Umbrella motion of the chlorofluoromethyl radical

Let x measure the pyramidal distortion at C in the chlorofluoromethyl radical (SMILES F[CH]Cl), as mass-weighted distance from planarity along a relaxed path, in units of 0.85 √u Å. In cm⁻¹, on the whole line,

H = −23.3 d²/dx² + V, V = −2877.9x² + 2809.2x⁴.

V was fitted to B3LYP/def2-TZVPP energies for |x| ≤ 1.0 (rms error 30 cm⁻¹); the rounded numbers define H. Bound the lowest even and odd levels, E₀ and E₁, and their difference δ. All claims are about this model, not about experiment.

Bounds, including derived ones and any figure marked "at most", are rounded outwards (lower ones down, upper ones up). Widths, ratios and the percentage come from the printed numbers.

V has minima of −737.1 at x = ±0.716, with harmonic quantum 732.4. A tangent to V as a function of x² is an oscillator that lies under it:

V ≈ −748 + 21.1944x² + 2809.2(x² − 0.516)².

Dropping the last term gives E₀ ≥ −726, from −748.0 + √(23.3·21.1944). That falls short of the best upper bound below by 97% of the zero-point energy, 330.2. The tangent at x² = 0.544 gives E₁ ≥ −638, from −831.3 + 3√(23.3·178.51).

Bazley and Fox keep part of what was dropped: R² ≥ RPR for any projector P. For that take

V = −10141.212 + 7797.06x² + 2809.2(x² − 1.9)².

Its oscillator has states |n⟩ at −10141.212 + 426.229(2n + 1), and R = x² − 1.9 has ⟨n|R|n⟩ = 0.02733(2n + 1) − 1.9 and ⟨n + 2|R|n⟩ = 0.02733√((n + 1)(n + 2)). The rest of V is 2809.2R². With P on the first N states of a given parity, only finitely many levels move. For N = 1, R|0⟩ = −1.873|0⟩ + 0.03865|2⟩, so the even block is

[136.6, −203.3; −203.3, −8005.9],

with lowest eigenvalue at least −8011; the first unmoved even level is −6305. The smaller of the two bounds E₀, and is still below the tangent bound. Upper ends in the table are Ritz values in the same N + 1 states.

N | E₀ | E₁ | δ | width/final δ | time
1 | [−8011, −52] | [−7161, 26] | [−7109, 8037] | 890 | 8 ms
2 | [−6312, −194] | [−5464, −197] | [−5270, 6115] | 670 | 7 ms
4 | [−2938, −377] | [−2106, −374] | [−1729, 2564] | 250 | 8 ms
6 | [−408.2, −406.5] | [−389.98, −389.79] | [16.5, 18.5] | 0.12 | 10 ms
8 | [−406.913, −406.876] | [−389.857, −389.846] | [17.019, 17.067] | 0.0028 | 10 ms
10 | [−406.878356, −406.878286] | [−389.847044, −389.846984] | [17.03124, 17.03138] | 8.2×10⁻⁶ | 10 ms
12 | [−406.87828834, −406.87828821] | [−389.84698760, −389.84698734] | [17.031300, 17.031301] | 5.9×10⁻⁸ | 10 ms

The two brackets separate at N = 6. At N = 4 the lower bound on E₀ is off by at most 2600 and the upper one by at most 30. The last row also gives E₂ in [64.546320, 64.546322] and E₃ in [282.29819, 282.29820]. Since E₀ < V(0) = 0, the ground state of the chlorofluoromethyl radical dips at planarity; the higher eigenvalues of the last row's matrices show that exactly 2 levels lie below the barrier. The splitting is 510.58 to 510.59 GHz. E₃ − E₂ is 13 times δ. The semiclassical estimate 732.4·exp(−2.383)/√(eπ) = 23.1, with the barrier integral at the harmonic level, is 1.36 times δ.

With the same V and other masses, and R chosen afresh for each:

change | kinetic coefficient | N | E₀ | δ | lower end/17.031300
D for H throughout | 16.2 | 12 | [−452.969, −452.968] | [5.6464, 5.6465] | 0.332
T for H throughout | 13.7 | 12 | [−473.179, −473.178] | [3.1484, 3.1485] | 0.185

Gaps and ratios use the printed bounds unless stated. Intermediate decimals and uncertified values are each rounded from full precision. The final bounds are the row N = 12, and the worked block is the row N = 1.